An off-centre donor in a parabolic dot

The confinement has ω_x = 2, ω_y = 2 and ω_z = 2. In effective atomic units and without spin, H = ½p² + 2x² + 2y² + 2(z − 1)² − 1/r. Enclose E, the lowest level with L_z = m = 0, in the 3D continuum.

Bounds, including intermediate ones, are rounded outwards (lower ones down, upper ones up). Gaps and percentages come from the printed numbers.

Expanded, H = H₀ − 1/r with H₀ = ½p² + 2ρ² + 2z² − 4z + 2, where ρ² = x² + y². Its transverse frequency is 2. Its spectrum in the sector starts at E₀ = 2 + 0.5·2 = 3.

Dropping the harmonic terms leaves the Coulomb level n = 1, so E ≥ −1/2. Giving 0.24p² to the attraction puts its level n = 1 at −0.5/0.48. Then H₀ − 0.24p² starts at 3·√0.52 ≥ 2.163. Together, E ≥ 1.121. From above, the trial function e^(−λr) with nℓ = 1s has ⟨H⟩ = 0.5λ² − λ + 2 + 6/λ², and λ = 2.2 gives E ≤ 3.460.

To prove E ≥ ε, show that H − ε has no negative eigenvalue. For a share t of the kinetic energy, write H − ε = [t(p² + λ²)/2 − 1/r] + W. The bracket is diagonal in the Sturmians, which are Coulomb functions with the common exponent λ and ⟨1/r⟩ = 1. Its entries are tλn − 1, with n = radial nodes + ℓ + 1, so only the first few are negative. If W ≥ 0, then W ≥ WP(PWP)⁻¹PW for any projector P (Aronszajn), and with P on a few Sturmians that leaves a finite matrix. For one function φ, with w = ⟨s, Wφ⟩ on each Sturmian s, the determinant changes sign, so that one negative eigenvalue is lifted, if ⟨φ, Wφ⟩ + Σw²/(tλn − 1) < 0. Sturmians left out of a table have w = 0.

Take t = 0.212, λ = 3 and ε = 1.68. Then H₀ − 0.106p² starts at 3·√0.788 ≥ 2.6630. That is at least ε + tλ²/2 = 2.634, so W ≥ 0. For the single Sturmian φ with nℓ = 1s,
  Wφ = [2.364/r − 4.18 + 2ρ² + 2z² − 4z]φ.
The table has each operator's element between s and φ at λ = 1. By scaling, w is their sum with the weights −4.18/3 ≈ −1.39333, 2/3³ ≈ 0.0740741, 2/3³ ≈ 0.0740741 and −4/3² ≈ −0.444444, plus 2.364 for s = φ.
s (nℓ) | overlap | ρ² | z² | z | w | tλn − 1 | w²/(tλn − 1)
1s | 1 | 2 | 1 | 0 | 1.1929 | −0.364 | −3.9094
2s | −√2/2 | −3√2 | −3√2/2 | 0 | 0.51383 | 0.272 | 0.97067
2p | 0 | 0 | 0 | √2 | −0.62854 | 0.272 | 1.4524
3s | 0 | 2√3 | √3 | 0 | 0.38490 | 0.908 | 0.16316
3p | 0 | 0 | 0 | −√2/2 | 0.31427 | 0.908 | 0.10877
3d | 0 | −√6 | √6 | 0 | 0 | 0.908 | 0
4s | 0 | −1 | −1/2 | 0 | −0.11111 | 1.544 | 0.00800
4d | 0 | 1 | −1 | 0 | 0 | 1.544 | 0
The last column and ⟨φ, Wφ⟩ = 1.1929 add up to −0.014 < 0. That lifts the bracket's only negative entry, so E ≥ 1.68.

A mixture φ = Σ c·s does better, at t = 0.19, λ = 3 and ε = 1.8. Then H₀ − 0.095p² starts at 3·√0.81 ≥ 2.7000. That covers ε + tλ²/2 = 2.655. With ⟨X⟩ for ⟨s, Xφ⟩ at λ = 3,
  w = ⟨s, Wφ⟩ = 2.43·n·c − 4.3⟨1⟩ + 2⟨ρ²⟩ + 2⟨z²⟩ − 4⟨z⟩.
s (nℓ) | c | ⟨1⟩ | ⟨ρ²⟩ | ⟨z²⟩ | ⟨z⟩ | w | tλn − 1 | w²/(tλn − 1)
1s | 20 | 7.609 | 2.110 | 1.055 | 0.7857 | 19.07 | −0.43 | −845.7
2s | −4 | −7.3807 | −5.2168 | −2.6084 | −1.6667 | 3.313 | 0.14 | 78.40
2p | 5 | 3.3333 | 1.1111 | 1.6667 | 4.4760 | −2.382 | 0.14 | 40.53
3s | 0 | 1.633 | 5.469 | 2.735 | 1.361 | 3.942 | 0.71 | 21.89
3p | 0 | −1.667 | −1.667 | −2.500 | −3.349 | 12.23 | 0.71 | 210.7
3d | 0 | 0 | −3.0974 | 3.0974 | 1.9245 | −7.698 | 0.71 | 83.46
4s | 0 | 0 | −2.626 | −1.313 | −0.3928 | −6.307 | 1.28 | 31.08
4p | 0 | 0 | 1.054 | 1.581 | 0.7027 | 2.459 | 1.28 | 4.724
4d | 0 | 0 | 1.998 | −1.998 | −0.7857 | 3.143 | 1.28 | 7.718
5s | 0 | 0 | 0.4685 | 0.2342 | 0 | 1.405 | 1.85 | 1.1
5p | 0 | 0 | −0.2485 | −0.3727 | 0 | −1.242 | 1.85 | 0.83
Here Σ cw = 356.2 and the last column sums to −365.3. Their total is negative, so E ≥ 1.8.

Now P takes all Sturmians with n ≤ N. The upper bound is Rayleigh–Ritz's in the same shells, with its own λ, and both are checked in interval arithmetic.
N | functions | λ | t | lower | upper | gap/binding | seconds, given λ
1 | 1 | 2.8 | 0.232 | 1.70 | 3.5 | 1.7 | 0.01
2 | 3 | 3 | 0.192 | 1.831 | 2.41 | 0.53 | 0.01
3 | 6 | 3.5 | 0.1444 | 1.890 | 2.08 | 0.18 | 0.01
5 | 15 | 3.5 | 0.1412 | 1.9146 | 1.934 | 0.018 | 0.02
7 | 28 | 3.5 | 0.141 | 1.91684 | 1.9184 | 0.0014 | 0.02
10 | 55 | 3.5 | 0.1409 | 1.91711 | 1.917247 | 1.3e-4 | 0.03
14 | 105 | 3.5 | 0.1409 | 1.9172140 | 1.91722200 | 7.4e-6 | 0.09
20 | 210 | 6 | 0.055 | 1.91722189649 | 1.91722189696 | 4.3e-10 | 0.07
The binding energy obeys 1.08277810304 ≤ E₀ − E ≤ 1.08277810351, and relative gaps use its lower end. The earlier lower bounds fall short of the best upper one by 223% (free atom), 74% (shared kinetic energy), 22% (one-function projection) and 11% (mixture). For a host like InAs (mass 0.023, permittivity 15) the energy unit is 2.78 meV, so this level lies about 3.01 meV below E₀.

Keeping only the lowest angular momenta, at N = 10 and the same λ, with t searched afresh:
max ℓ | its weight in ψ at N = 20 (uncertified) | lower | upper
0 | 0.5741 | 1.69 | 3.3
1 | 0.3327 | 1.890 | 2.26
2 | 0.0792 | 1.9145 | 1.989
3 | 0.0124 | 1.9168 | 1.929
4 | 0.0015 | 1.91703 | 1.9187

The best Ritz function's moments (uncertified), with the first trial's in brackets, are ⟨1/r⟩ ≈ 1.26 (2.20), ⟨ρ²⟩ ≈ 0.434 (0.413), ⟨z²⟩ ≈ 0.838 (0.207) and ⟨z⟩ ≈ 0.757 (0).

Other levels, bounded the same way:
sector | level | lower | upper | level − E ≥ | ≤
m = 1 | 1 | 4.1988 | 4.1989 | 2.2815 | 2.2817
m = 2 | 1 | 6.3158 | 6.3159 | 4.3985 | 4.3987

The sector's lowest level of H + gz is concave in g, and its slope is the mean ⟨z⟩. So the chords between lower bounds at ±g and E ≤ 1.91722189696 enclose that mean.
g | lower at g | lower at −g | mean ≥ | ≤
1 | 2.54062449208 | 1.01202652789 | 0.62 | 0.91
0.1 | 1.99146601193 | 1.84013278740 | 0.742 | 0.771
0.01 | 1.92477353531 | 1.90964180491 | 0.7551 | 0.7581